Certified correlations of a spin-½ Heisenberg strip with four sites, two triangles and one pendant spin per cell

Each cell n ∈ ℤ has spins aₙ, bₙ, cₙ and dₙ of length ½ (ħ = 1), and

H = Σₙ [2 aₙ·bₙ + aₙ·cₙ + aₙ·dₙ + cₙ·aₙ₊₁ + dₙ·aₙ₊₁ + cₙ·dₙ].

Bound the mean of O = aₙ·cₙ, averaged over n, in every ground state, and then other correlations.

Bounds, including those on probabilities, are rounded outwards (lower ones down, upper ones up). Widths and probabilities come from the printed bounds.

The spectrum of O runs from −0.75 to 0.25. A matrix-product state of bond dimension χ = 2 has energy at most U = −2.249999 per cell. A ground state of H is a trial state for H + tΣₙO, so if that operator's energy is at least L(t), then t⟨O⟩ ≥ L(t) − U.

For t = 0.25, that operator is the sum of the translates of

K = a₁·b₁ + a₂·b₂ + a₁·c₁ + 0.25 a₂·c₂ + a₁·d₁ + c₁·a₂ + d₁·a₂ + c₁·d₁.

The sectors of K begin at −(29 + 2√13)/16 ≈ −2.2632 for total spin ½, −2.238 for 3/2, −0.599 for 5/2 and 1.8125 for 7/2. So ⟨O⟩ ≥ (−2.264 + 2.249999)/0.25 ≥ −0.057.

For t = −0.25, take

K = 0.9 a₁·b₁ + 1.1 a₂·b₂ + 0.9 a₁·c₁ − 0.15 a₂·c₂ + a₁·d₁ + c₁·a₂ + d₁·a₂ + c₁·d₁.

The sectors of K begin at −2.257 for total spin ½, −2.152 for 3/2, −0.621 for 5/2 and 1.6875 for 7/2. So ⟨O⟩ ≤ (−2.257 + 2.249999)/(−0.25) ≤ 0.029.

Averaged over translations, any state's density matrix on the consecutive sites b₁, c₁, d₁, a₂, b₂, c₂, d₂, a₃, b₃, c₃, d₃ (written b₁…d₃) has equal marginals on its first and last seven spins. Minimizing the energy over all such matrices, at round values of t picked with hindsight from the optimization below, gives:

t | L(t) | ⟨O⟩
−0.01 | −2.250011 | ≤ 0.0012
−0.005 | −2.250003 | ≤ 0.0008
−0.002 | −2.2500005 | ≤ 0.0008
0.002 | −2.2500005 | ≥ −0.0008
0.005 | −2.250003 | ≥ −0.0008
0.01 | −2.250011 | ≥ −0.0012

With t optimized for each side (in places only coarsely), and shown rounded, the interval closes as follows. Each row rests on separate certificates, which are not printed. Widths are fractions of the operator's spectral range.

best cluster tried of each length, by L(0) | L(0) | best t found (lower, upper) | ⟨O⟩ | width | time
a₁…a₂ | −2.497 | 1.737, −1.26 | −0.576 to 0.104 | 68% | 0.03 s
a₁…b₂ | −2.250001 | 0.0035, −0.0017 | −0.0010 to 0.0011 | 0.21% | 0.3 s
a₁…c₂ | −2.250001 | 0.0035, −0.0035 | −0.0007 to 0.0007 | 0.14% | 0.3 s
a₁…d₂ | −2.250001 | 0.0031, −0.0031 | −0.0007 to 0.0007 | 0.14% | 0.2 s
a₁…a₃ | −2.250001 | 0.0031, −0.0031 | −0.0007 to 0.0007 | 0.14% | 0.9 s
a₁…b₃ | −2.250001 | 0.0031, −0.0031 | −0.0007 to 0.0007 | 0.14% | 2 s
b₁…d₃ | −2.250001 | 0.0031, −0.0031 | −0.0007 to 0.0007 | 0.14% | 8 s

Without any U, b₁…d₃ allows −0.75 to 0.25; with U = −1.24999 (χ = 1), −0.701 to 0.25.

The same method bounds other means. The last two columns, from the density matrix that gives L(0) and from the trial state, are uncertified.

operator | spectral range | proved on b₁…d₃ | width | at L(0) | trial state
aₙ·bₙ | 1 | −0.75 to −0.74999 | 0.0010% | −0.75000 | −0.75000
aₙ·cₙ | 1 | −0.0007 to 0.0007 | 0.14% | 0.0000 | 0.0000

These averages over n have consequences. The spins aₙ and bₙ are entangled for at least some n, as −0.74999 < −0.25, the limit for separable states, and form a singlet with mean probability 99.9 to 100.0%. The sign of ⟨aₙ·cₙ⟩ stays open.